Anticommutation bounds for the Γ model on a triangular trapezohedron

With Pauli matrices X, Y, Z on 8 sites, H is the sum of
YᵢZⱼ + ZᵢYⱼ on i–j = 1–7, 2–3, 4–5, 6–8
XᵢZⱼ + ZᵢXⱼ on i–j = 1–6, 2–8, 3–4, 5–7
XᵢYⱼ + YᵢXⱼ on i–j = 1–2, 3–7, 4–8, 5–6
Bound its lowest eigenvalue E₀.

Bounds, including those on the stars' eigenvalues, are rounded outwards (lower ones down, upper ones up). Percentages come from the printed bounds.

The 24 terms alone give E₀ ≥ −24×1 = −24. If strings P anticommute in pairs, (Σ cP)² = Σ c². Split H into such groups, and add up their minima:
  Y₁Z₇ + Z₁X₆ + X₁Y₂ ≥ −√3
  Z₁Y₇ + X₁Z₆ + Y₁X₂ ≥ −√3
  Y₂Z₃ + X₃Z₄ + Y₃X₇ ≥ −√3
  Z₂Y₃ + Z₃X₄ + X₃Y₇ ≥ −√3
  Y₄Z₅ + X₅Z₇ + Y₅X₆ ≥ −√3
  Z₄Y₅ + Z₅X₇ + X₅Y₆ ≥ −√3
  Y₆Z₈ + Z₂X₈ + X₄Y₈ ≥ −√3
  Z₆Y₈ + X₂Z₈ + Y₄X₈ ≥ −√3
So E₀ ≥ −8×√3 ≥ −13.857.

Or split H into stars, each with half of each of one site's bonds. Their lowest eigenvalues are at least −1.708 for {1…8}, so E₀ ≥ −13.664.

From above, take a stabilizer state with Y₁Z₇ = Z₁Y₇ = X₂Z₈ = Z₂X₈ = X₃Z₄ = Z₃X₄ = X₅Y₆ = Y₅X₆ = −1. The other 16 terms average 0, as each anticommutes with one of these (Y₂Z₃ with X₂Z₈, Z₂Y₃ with X₂Z₈, Y₄Z₅ with X₃Z₄, Z₄Y₅ with Z₃X₄, Y₆Z₈ with Z₂X₈, Z₆Y₈ with X₂Z₈, X₁Z₆ with Y₁Z₇, Z₁X₆ with Y₁Z₇, …). So E₀ ≤ −8×1 = −8.

Diagonalization certifies −11.36968 ≤ E₀ ≤ −11.36967. Relative to that upper bound, the groups are 22% off, the stars 20% and the stabilizer state 30%. A moment bound minimizes ⟨H⟩ requiring only ⟨O†O⟩ ≥ 0, for O in the span of 1 and:
  the 24 single Paulis (39 moments after symmetry): no gain over −24
  the 24 terms, knowing only which anticommute (Lovász): E₀ ≥ −13.857, 22% off
  the terms, with their true products (36 moments): E₀ ≥ −13.857, 22% off
  + all strings on a site or bond (435 moments, 0.8 s): E₀ ≥ −12.167, 7.0% off
  + products of touching terms (747 moments, 2 s): E₀ ≥ −11.573, 1.8% off
  + products of any two terms (1459 moments, 22 s): E₀ ≥ −11.383, 0.12% off

Uncertified means of each type of term:
term | Lovász | last relaxation | a ground state
YZ | −0.577 | −0.539 | −0.539
ZY | −0.577 | −0.539 | −0.539
XZ | −0.577 | −0.346 | −0.342
ZX | −0.577 | −0.346 | −0.342
XY | −0.577 | −0.539 | −0.539
YX | −0.577 | −0.539 | −0.539